Resonant atoms and molecules on the dimerized chain at filling 1

Each site of the infinite dimerized chain (odd and even bonds alternate) holds any number of atoms a and molecules b, with n = n_a + 2n_b. A site has 1 odd bond and 1 even bond.
H = −Σ_odd K_ij − ½ Σ_even K_ij + Σ u_i, with K_ij = a_i†a_j + ½b_i†b_j + h.c. and u = n(n − 1) + 2n_b − ¼(b†a² + h.c.).
Bound e, the lowest energy per site at mean density ⟨n⟩ = 1.

Bounds and percentage ranges are rounded outwards (lower ends down, upper ends up), and the tail's coefficients down. Gaps and other percentages come from the printed numbers.

Anderson's bound writes H as a sum of overlapping cluster Hamiltonians h, each at least its lowest level. Single bonds need no chemical potential here. Each h conserves N = Σ n, so small N can be diagonalized (levels at or near the minimum are rounded down, to certified floors). For the tail of large N, h is bounded by a sum of one-site floors, since ±K_ij ≤ n_i + n_j, and b†a² + h.c. ≤ 4n_b + ¼n_a(n_a − 1) gives u ≥ −(15/16)n + (15/16)n².
An odd bond has h = −K₁₂ + (2/3)(u₁ + u₂). On |b, 0⟩, |a, a⟩, |a², 0⟩ (symmetrized) it is [13/6, 0, −(1/6)√2; 0, 0, −2; −(1/6)√2, −2, 4/3]. For N = 0…4 the lowest levels are 0, −1, −1.4468, −1.26, −0.44. For whole n the floor is 0.625n² − 1.625n ≥ n − 2.75 on each end, so h ≥ N − 5.5, which is at least −0.5 from N = 5 on.
An even bond has 1/2 times the h of an odd bond.
So e ≥ 1/2 × (−1.4468) + 1/2 × (−0.7234) ≥ −1.086.

For the star of bonds around a site, let h be 0.65u − 0.04n at the centre, plus 0.33u + 0.09n − 0.5K for its odd neighbour, plus 0.02u + 0.21n − 0.25K for its even neighbour. For N = 0…5 the lowest levels are 0, −0.529, −0.7241, −0.722, −0.645, −0.512, and none is below −0.331 from there to N = 8. For whole n the floor is 0.60937n² − 1.3994n ≥ 0.2n − 0.99003 on the centre, 0.30937n² − 0.71938n ≥ 0.2n − 0.61001 on one tip and 0.01875n² − 0.05875n ≥ 0.2n − 0.8925 on one tip, so h ≥ 0.2N − 2.49254, which is at least −0.6926 from N = 9 on. The stars add up to H with u replaced by u + 0.26n, so e ≥ −0.26 − 0.7241 ≥ −0.985.

Trial states bound e from above. The best Gutzwiller product of one-site states that was found has probabilities P(0), P(1), … ≈ 0.240, 0.542, 0.196, 0.021, 0.001, <0.001, … with |⟨a⟩| = 0.94 and |⟨b⟩| = 0.03. From its unrounded amplitudes, on-site energy 0.5174 and hopping −1.3249 give e ≤ −0.807. Products of clusters of 2 sites, holding all the odd bonds, give −0.862. Matrix-product states of bond dimension 2, 4, 8 and 12 give −0.885, −0.899, −0.900 and −0.901.

In the table, a cluster's bonds first have equal weights within a class, each with its share of its ends. Then each u, n and bond gets its own weight. The chemical potential is optimized for every entry. Sectors up to the listed N are certified one by one, on symmetric states, which hold the lowest level by Perron–Frobenius. An asterisk means that the tail's floor is reached, so a higher N could do better. Gaps from the reweighted bounds to −0.901 are relative to T = 1.34, the size of the hopping energy in the matrix-product state.
clusters | sites | N ≤ | states in the largest sector | e ≥ (equal) | e ≥ (reweighted) | gap | seconds
bonds | 2, 2 | 18 | 195 | −1.086 | −1.086 | 14% | 0.3
stars | 3 | 8 | 294 | −0.991 | −0.983 | 6.1% | 0.3
4 consecutive sites | 4, 4 | 10 | 1456 | −0.961 | −0.950 | 3.7% | 0.8
5 consecutive sites | 5 | 16 | 163735 | −0.945 | −0.931* | 2.2% | 91

For the 5 consecutive sites, leaving the weights of n, of u or of the bonds unoptimized gives −0.933, −0.942 or −0.942. With all weights free, also making equivalent sites agree on every P(n) up to n = 4 is inconclusive, as that search ended with a weaker bound. Thus −0.931 ≤ e ≤ −0.901, and the Gutzwiller bound is too high by 7.0% to 9.3% of T.

With the hopping scaled by s, using reweighted 4 consecutive sites:
s | e ≥ | Gutzwiller e ≤
1/4 | −0.082 | −0.003
1/2 | −0.310 | −0.195
3/4 | −0.615 | −0.485
5/4 | −1.298 | −1.145
3/2 | −1.653 | −1.491
2 | −2.375 | −2.201
As e is concave in s, the true hopping energy at s = 1 is at least (−2.375 + 0.901)/1 = −1.474 and at most (−0.901 + 0.31)/0.5 = −1.182.